The best shape of cluster for the Hubbard model on the simple hexagonal lattice at n = 7/6

Spin-½ electrons move on an infinite three-dimensional lattice. The bond vectors, in the lattice basis, are of two types:
  α: (1,0,0), (0,1,0), (1,1,0), with t = 1
  β (between layers): (0,0,1), with t = 0.5
Each site has eight bonds.

  H = −Σ_bonds t T_ij + Σ_sites U d_i,

with T_ij = Σ_σ (c†_iσ c_jσ + h.c.), n_i = n_i↑ + n_i↓ and d_i = n_i↑ n_i↓. Here U = 8. There are n = 7/6 electrons per site, and e is the ground-state energy per site.

Which of these clusters of five sites gives the highest lower bound on e? Sites are named by position, so 100 is the site at (1,0,0).
  (a) 000 001 002 003 010
  (b) 000 001 002 010 111
  (c) 001 010 011 012 021
  (d) 010 011 100 110 220
  (e) 011 101 110 111 221
  (f) 001 002 010 011 111
  (g) 000 001 010 011 110
  (h) 000 001 010 110 120
  (i) 000 001 010 100 110

Bounds are rounded outwards (lower ones down, upper ones up). Gaps come from the printed numbers.

Averaging a ground state over the lattice's symmetries keeps its energy and gives equivalent terms equal means. So if a cluster operator h has the same total coefficient, for each type of term, as one cell of H − μ Σ n_i, then e − (7/6)μ = ⟨h⟩, which is at least the lowest level λ of h over all sectors of particle number and Sᶻ. Each bound has its own best μ, and a cluster's means refer to a mixture of the lowest states of h with the right density. A cell has three α bonds and one β bond, so with the sites numbered as listed, equal weights are:
cluster | bonds | shape | weight of a bond (α, β) | of a site
(a) | α 15, β 12 23 34 | path | 3, 1/3 | 1/5
(b) | α 14 25, β 12 23 | tree | 3/2, 1/2 | 1/5
(c) | α 13 35, β 23 34 | star | 3/2, 1/2 | 1/5
(d) | α 14 34 45, β 12 | tree | 1, 1 | 1/5
(e) | α 14 24 45, β 34 | star | 1, 1 | 1/5
(f) | α 14 15 45, β 12 34 | triangle, two dangling sites | 1, 1/2 | 1/5
(g) | α 13 15 24 35, β 12 34 | triangle, 4-ring | 3/4, 1/2 | 1/5
(h) | α 13 14 34 35 45, β 12 | two triangles, one dangling site | 3/5, 1 | 1/5
(i) | α 13 14 15 35 45, β 12 | two triangles, one dangling site | 3/5, 1 | 1/5

Upper bounds come from trial states. Uncorrelated sites, filled at random so as to minimize just the on-site terms, have energy 4/3. A Hartree–Fock state in a tripled cell (local spins up to 0.36, hardly any net spin) gives e ≤ 0.4674. Separate rods holding 7/12 of the bonds, in matrix-product states of bond dimension 50, give e ≤ 0.5147. A gap is the distance from a lower bound to 0.4674, relative to the energy 4/3 − 0.4674 ≈ 0.8659 gained over the uncorrelated sites.

Each bound is at its best μ. N lists the particle numbers in one optimal mixture, with uncertified probabilities.
cluster | equal weights | optimized weights | gap | N | seconds
(a) | −4.1815 | −2.9753 | 398% | 5 (0.345), 6 (0.463), 7 (0.186), others (0.006) | 0.4
(b) | −3.3603 | −2.7756 | 375% | 5 (0.17), 6 (0.83) | 0.2
(c) | −2.3813 | −1.8413 | 267% | 5 (0.17), 6 (0.83) | 0.2
(d) | −1.9008 | −1.6873 | 249% | 5 (0.17), 6 (0.83) | 0.2
(e) | −1.5768 | −1.2658 | 200% | 5 (0.17), 6 (0.83) | 0.1
(f) | −1.2380 | −0.9771 | 167% | 5 (0.17), 6 (0.83) | 0.1
(g) | −1.1926 | −0.8668 | 154% | 5 (0.17), 6 (0.83) | 0.1
(h) | −0.8736 | −0.7827 | 144% | 5 (0.17), 6 (0.83) | 0.1
(i) | −1.0250 | −0.8253 | 149% | 5 (0.17), 6 (0.83) | 0.1

Cluster (h) is best either way. Here a cluster with more bonds always gives the better optimized bound. Reweighting helps (a) most, by 1.2062.

The weights of (a), at μ = 9.6, round to
  h = −3 T_15 − 0.5 T_12 + 4.32 d_1 + 0.24 d_2 + 3.44 d_5 − 5.17 n_1 − 0.03 n_2 − 4.4 n_5.
With 0, 1, 2, … electrons the lowest levels are about 0.00, −7.83, −13.98, −14.174, −14.177, −14.177, −14.177, −14.177, −14.177, −13.36, −11.20. The proved minimum gives e ≥ −14.1768 + 9.6 × 7/6 = −2.9768. A separate certificate, not shown, has less rounded coefficients, and its own minimum over all particle numbers gives −2.9753.

The weights of (i), at μ = 5.66, round to
  h = −1.32(T_13 + T_14)/2 − 0.93 T_15 − 0.75(T_35 + T_45)/2 − 0.5 T_12 + 4.33 d_1 + 0.31 d_2 + 1.65(d_3 + d_4)/2 + 1.71 d_5 − 3.31 n_1 + 0.01 n_2 − 0.98(n_3 + n_4)/2 − 1.38 n_5.
The levels are about 0.00, −4.06, −6.61, −7.05, −7.381, −7.431, −7.428, −7.01, −6.23, −5.29, −3.32. The proved minimum gives e ≥ −7.4314 + 5.66 × 7/6 ≥ −0.8281. A separate certificate with less rounded coefficients gives −0.8253.

For (h), at μ = 7.126, h is the sum over rows of the coefficient times the average of the operators.
operators | equal share | mean at equal shares (uncertified) | optimized coefficient, rounded
T_ij on α bonds, total −3:
  T_13, T_14 | 2/5 | 0.76 | −1.364
  T_34 | 1/5 | 0.56 | −0.825
  T_35, T_45 | 2/5 | 0.80 | −0.811
d_i, total 8:
  d_1 | 1/5 | 0.27 | 3.14
  d_2 | 1/5 | 0.22 | 0.657
  d_3, d_4 | 2/5 | 0.22 | 3.839
  d_5 | 1/5 | 0.27 | 0.364
n_i, total −7.126:
  n_1 | 1/5 | 1.17 | −2.684
  n_2 | 1/5 | 1.18 | −0.692
  n_3, n_4 | 2/5 | 1.13 | −3.333
  n_5 | 1/5 | 1.23 | −0.417
The terms that leave no choice add −0.5 T_12.
The levels are about 0.00, −3.65, −6.67, −7.95, −8.87, −9.096, −9.096, −9.066, −8.58, −7.50, −6.25. The proved minimum gives e ≥ −9.0965 + 7.126 × 7/6 ≥ −0.7829. A separate certificate with less rounded coefficients gives −0.7827. Equal weights let ⟨T_35⟩ exceed ⟨T_34⟩ by 0.24, and the optimum brings both to about 0.68.

The gap 1.2501 of (h) splits among the terms of H by the difference of their uncertified means:
term | coefficient per site | mean in the bound | in the best trial state | part of the gap
T_ij on α bonds | −3 | 0.6848 | 0.3643 | 0.962
T_ij on β bonds | −0.5 | 1.2475 | 0.1953 | 0.526
d_i | 8 | 0.2369 | 0.2072 | −0.238

Two shapes can share H, each adding its own λ. Pairing (h) with (c) gives −0.7399, with (g) −0.7587, with (b) −0.7646 and with (a) −0.7677, and pairing it with (d), (e), (f) or (i) gains nothing at this precision.

Result: −0.7399 ≤ e ≤ 0.4674, a gap of 139%. The lower bound comes from pairing (h) with (c), by a separate certificate that is not shown.

With U tripled, the optimized bounds become (a) 0.9884, (b) 1.1428, (c) 1.8090, (d) 1.9048, (e) 2.1082, (f) 2.3184, (g) 2.4024, (h) 2.4437 and (i) 2.4360, so the lead is unchanged.